Boundary terms in a cluster bound for the attractive Hubbard model on the chain at n = 4/5

Spin-½ electrons move on an infinite one-dimensional lattice. The bonds are j–(j+1). Each site has two bonds.

  H = −Σ_bonds t T_ij + Σ_sites U d_i,

with T_ij = Σ_σ (c†_iσ c_jσ + h.c.), n_i = n_i↑ + n_i↓ and d_i = n_i↑ n_i↓. Here t = 1 and U = −1. There are n = 4/5 electrons per site, and e is the ground-state energy per site.

Take 5 consecutive sites, numbered 1 to 5. Which equalities between the means of equivalent operators raise its lower bound on e most, starting from equal weights?

Bounds are rounded outwards (lower ones down, upper ones up). Gaps and percentages come from the printed numbers.

Averaging a ground state over the lattice's symmetries keeps its energy and gives equivalent terms equal means. So if a cluster operator h has the same total coefficient, for each type of term, as one cell of H − μ Σ n_i, then e − 0.8μ = ⟨h⟩, which is at least the lowest level λ of h over all sectors of particle number and Sᶻ. Each bound has its own best μ, and a cluster's means refer to a mixture of the lowest states of h with the right density. The cluster has the bonds 12 23 34 45. Equal weights give
  h = −0.25(T_12 + T_23 + T_34 + T_45) − 0.2(d_1 + d_2 + d_3 + d_4 + d_5) − μ[0.2(n_1 + n_2 + n_3 + n_4 + n_5)],
and e ≥ −1.5494 at μ ≈ −0.50. The largest sector has 100 states. Some of the means that should agree are (uncertified)
  d_1 0.133, d_2 0.307, d_3 0.122;
  T_12 1.555, T_23 1.143;
  n_1 0.628, n_2 1.054, n_3 0.636.

Upper bounds come from trial states. Uncorrelated sites, filled at random so as to minimize just the on-site terms, have energy −0.4. A Hartree–Fock state with no appreciable local spins and about equal densities on all sites gives e ≤ −1.3709. Matrix-product states of bond dimension 16, 40 and 100 give e ≤ −1.3804, −1.3856 and −1.3865. A gap is the distance from a lower bound to −1.3865, relative to the energy −0.4 + 1.3865 = 0.9865 gained over the uncorrelated sites.

If operators F and G are equivalent in the lattice, a multiple of F − G may be added to h, and the best one forces ⟨F⟩ = ⟨G⟩. Below, operators are averaged over the permutations generated by (1 5)(2 4). We write S_i for the spin at i, P_ij = c†_i↑ c†_i↓ c_j↓ c_j↑ + h.c., X_ij = Σ_σ (c†_iσ c_jσ + h.c.) n_i,−σ and Y_ij = Σ_σ (c†_iσ c_jσ + h.c.)(n_i,−σ − n_j,−σ)². For the five types of operator whose means disagree most, among simple ones on up to three orbitals, imposing just the most violated relation gives
  n_2 T_45 − n_1 T_34, with mean 0.844: e ≥ −1.5059;
  n_2 n_4 − n_1 n_3, with mean 0.775: e ≥ −1.5120;
  n_2 T_34 − n_1 T_23, with mean 0.775: e ≥ −1.4960;
  T_13 − T_24, with mean 0.655: e ≥ −1.5118;
  n_2 T_35 − n_1 T_24, with mean 0.613: e ≥ −1.5084.
Each step below makes such trials and keeps the best, reoptimizing all coefficients.
step | F | G | ⟨F⟩, ⟨G⟩ before | both after | lower bound | its rise as a share of the starting gap
1 | n_2 T_34 | n_1 T_23 | 1.203, 0.428 | 0.713 | −1.4960 | 33%
2 | Y_12 | Y_23 | 1.191, 0.727 | 0.922 | −1.4784 | 11%
3 | X_31 | X_24 | 0.228, 0.139 | 0.188 | −1.4756 | 1.7%
4 | X_25 | X_14 | −0.188, −0.253 | −0.203 | −1.4721 | 2.1%
5 | P_12 | P_23 | 0.274, 0.249 | 0.260 | −1.4708 | 0.8%
6 | Y_13 | Y_24 | 0.263, 0.246 | 0.258 | −1.4706 | 0.1%
7 | d_1 T_24 | d_2 T_35 | 0.167, 0.153 | 0.161 | −1.4702 | 0.2%
8 | T_12 | T_23 | 1.284, 1.276 | 1.278 | −1.4701 | 0.1%
9 | n_1 n_2 n_3 | n_2 n_3 n_4 | 0.179, 0.175 | 0.177 | −1.4701 | 0%
10 | n_3 S_1·S_2 | n_1 S_2·S_3 | −0.070, −0.073 | −0.072 | −1.4700 | 0.1%
11 | X_12 | X_21 | 0.531, 0.525 | 0.528 | −1.4699 | 0.1%
12 | n_2 n_4 | n_1 n_3 | 0.618, 0.614 | 0.614 | −1.4699 | 0%

Steps 1, 2, 3, 4, 5, 6, 7, 9, 10, 11 and 12 bring in operators that h did not contain. Rounded to three decimals, the final certificate, at μ = −1.204, adds to h
  0.148(n_2 T_34 − n_1 T_23) + 0.028(Y_12 − Y_23) + 0.076(X_31 − X_24) + 0.114(X_25 − X_14) + 0.045(P_12 − P_23) + 0.016(Y_13 − Y_24) + 0.037(d_1 T_24 − d_2 T_35) + 0.038(T_12 − T_23) + 0.041(n_1 n_2 n_3 − n_2 n_3 n_4) + 0.121(n_3 S_1·S_2 − n_1 S_2·S_3) + 0.048(X_12 − X_21) + 0.021(n_2 n_4 − n_1 n_3).
With 0, 1, 2, … electrons the lowest levels are about 0.00, −0.20, −0.477, −0.482, −0.507, −0.46, −0.473, −0.05, 0.39, 0.95, 1.41. The proved minimum gives e ≥ −0.5067 − 1.204 × 0.8 = −1.4699.

Optimizing the weights of H's terms imposes 5 relations and gives −1.4699. Whole families, with S_ij = ½ c†_i σ c_j + h.c. (σ being the Pauli matrices) and R_kij = c†_k↑ c†_k↓ (c_i↓ c_j↑ + c_j↓ c_i↑) + h.c., add to that:
family | more relations | lower bound | share of that gap closed
+ R_kij | 6 | −1.4698 | 0.1%
+ the families on up to two orbitals together | 23 | −1.4698 | 0.1%
+ the families on up to three orbitals together | 61 | −1.4698 | 0.1%
The single family's largest mismatch at the optimized weights is R_134 −0.046 against R_245 −0.051.
The families n_k T_ij, S_k·S_ij, X_ij, d_k T_ij, n_k S_i·S_j, d_k S_i·S_j, n_i d_j, P_ij, Y_ij, S_i·S_j, d_i d_j, T_ij, n_i n_j and n_k n_i n_j, with 55 relations in all, gain next to nothing alone and have no row. The last row took 0.2 s from a warm start, and the twelve chosen relations reach 99.9% of its gain over their starting point.

The gap 0.0833 of the best bound splits among the terms of H by the difference of their uncertified means:
term | coefficient per site | mean in the bound | in the best trial state | part of the gap
d_i | −1 | 0.191 | 0.193 | −0.002
T_ij | −1 | 1.279 | 1.194 | 0.085

Result: −1.4698 ≤ e ≤ −1.3865, a gap of 8.4%. The lower bound comes from adding the family R_kij, by a separate certificate that is not shown. The best mean-field energy found, −1.3709, is too high by 0.0156 to 0.0989.